Quantum free energy of scalar vibrations on a two-dimensional net with coordination 2 and 6 at T = 1/2

The infinite net has sites A and B in each cell (r₁,r₂). The bonds are A–B, A–B(0,−1), B–B(1,0), B–B(0,1) and their translates, where a bare letter means cell 0. Each site has one displacement u, with mass 4 on A and 1 on B. Bonds have energy ½κ(u − u′)², with κ = 1 on every bond. With ħ and Boltzmann's constant 1, bound W, the excess of the quantum over the classical free energy per mode.

Bounds are rounded outwards (lower ones down, upper ones up), and the gaps between them come from the printed numbers.

W is the mean of g = T ln(sinh y/y), y = √x, over the eigenvalues x = ω² of D, the matrix of force constants with each row divided by the mass of its site. As a sum of T ln(1 + x/ν²) over Matsubara frequencies ν, g(x) has derivatives of alternating sign. The absolute entries of D map the site weights (1, 4) to (5/2, 42), at most 21/2 times as much, so x ≤ 21/2.

Site A has two springs to mass 1, so Dᵢᵢ = 1/2 and (D²)ᵢᵢ = (1/2)² + 2×1/4 = 3/4.
Site B has two springs to mass 4 and four springs to mass 1, so Dᵢᵢ = 6 and (D²)ᵢᵢ = 6² + 2×1/4 + 4×1 = 81/2.

For k = 0, 1, …, the moments mₖ = ⟨xᵏ⟩ begin 1, 13/4, 165/8, 2371/16, 36133/32, 575093/64, 9470571/128, 160243607/256. The means of (21/2 − x)xᵏ begin 29/4, 27/2, 547/8, 6829/16, 45925/16, 1303191/64.

A Gauss, Radau or Lobatto rule replaces the spectrum by a few weighted nodes with the same moments up to order K, fixing none, one or both ends of x's range as nodes. The others are the roots of a polynomial that is orthogonal under the weight which vanishes at those ends. The rule integrates a Hermite interpolant of g, whose remainder has one sign, so rules with a node at 0 give lower bounds and the others upper bounds.
K = 1: Lobatto gives (29/42) g(0) + (13/42) g(21/2), so W ≥ 0.212.
   Gauss gives g(13/4), so W ≤ 0.247.
K = 2: Radau gives (161/330) g(0) + (169/330) g(165/26), so W ≥ 0.2293.
   Radau gives (841/1002) g(54/29) + (161/1002) g(21/2) ≈ 0.1230 + 0.1101, so W ≤ 0.2331.
K = 3: Lobatto gives 0.4366 g(0) + 0.49041 g(547/108) + (257/3522) g(21/2) ≈ 0 + 0.18024 + 0.04998, so W ≥ 0.23022.
   Gauss, from the roots of 46x² − 371x + 257, gives 0.6197654 g(0.7653505) + 0.3802346 g(7.299867) ≈ 0.0385661 + 0.1920643, so W ≤ 0.23064.
K = 4: Radau, from the roots of 3598x² − 39257x + 85076, gives 0.3726021 g(0) + 0.3486157 g(2.982349) + 0.2787822 g(7.928435) ≈ 0 + 0.079364 + 0.151070, so W ≥ 0.230434.
   Radau, from the roots of 20062x² − 138965x + 69557, gives 0.5637066 g(0.543122) + 0.3977417 g(6.38366) + 0.03855167 g(21/2) ≈ 0.025067 + 0.179016 + 0.026408, so W ≤ 0.230491.
K = 5: Lobatto, from the roots of 278228x² − 2448874x + 3606709, gives 0.3198 g(0) + 0.308501 g(1.87018) + 0.3444913 g(6.931503) + 0.0271624 g(21/2) ≈ 0 + 0.0453946 + 0.1664598 + 0.0186063, so W ≥ 0.230460.
   Gauss, from the roots of 169064x³ − 2427810x² + 8701127x − 3258253, gives 0.524393 g(0.422894) + 0.3205334 g(5.239424) + 0.1550735 g(8.697984) ≈ 0.0182265 + 0.1213855 + 0.0908571, so W ≤ 0.230470.

Gaps are relative to the last row's midpoint, W ≈ 0.230.
K | W ≥ | W ≤ | gap/W
6 | 0.23046655 | 0.23046752 | 0.00042%
7 | 0.23046705 | 0.23046721 | 7.0×10⁻⁵%
These rules and 20 exact moments took 0.04 s. The Wigner–Kirkwood series begins 13/48 − 11/192 + 2371/90720 − 36133/2419200 ≈ 0.2247. At K = 6, knowing only x ≤ 21 gives W ≤ 0.23046808, and having no ceiling W ≤ 0.23046912, which multiply the gap by 1.6 and 2.6.

The derivatives of √x and ln x alternate too, so the K = 7 rules put the zero-point energy per mode at 0.740 ≤ ⟨ω⟩/2 ≤ 0.764. For the classical free energy T⟨ln(ω/T)⟩ they give only the upper bound 0.4426, since the lower rule has a node at ω = 0.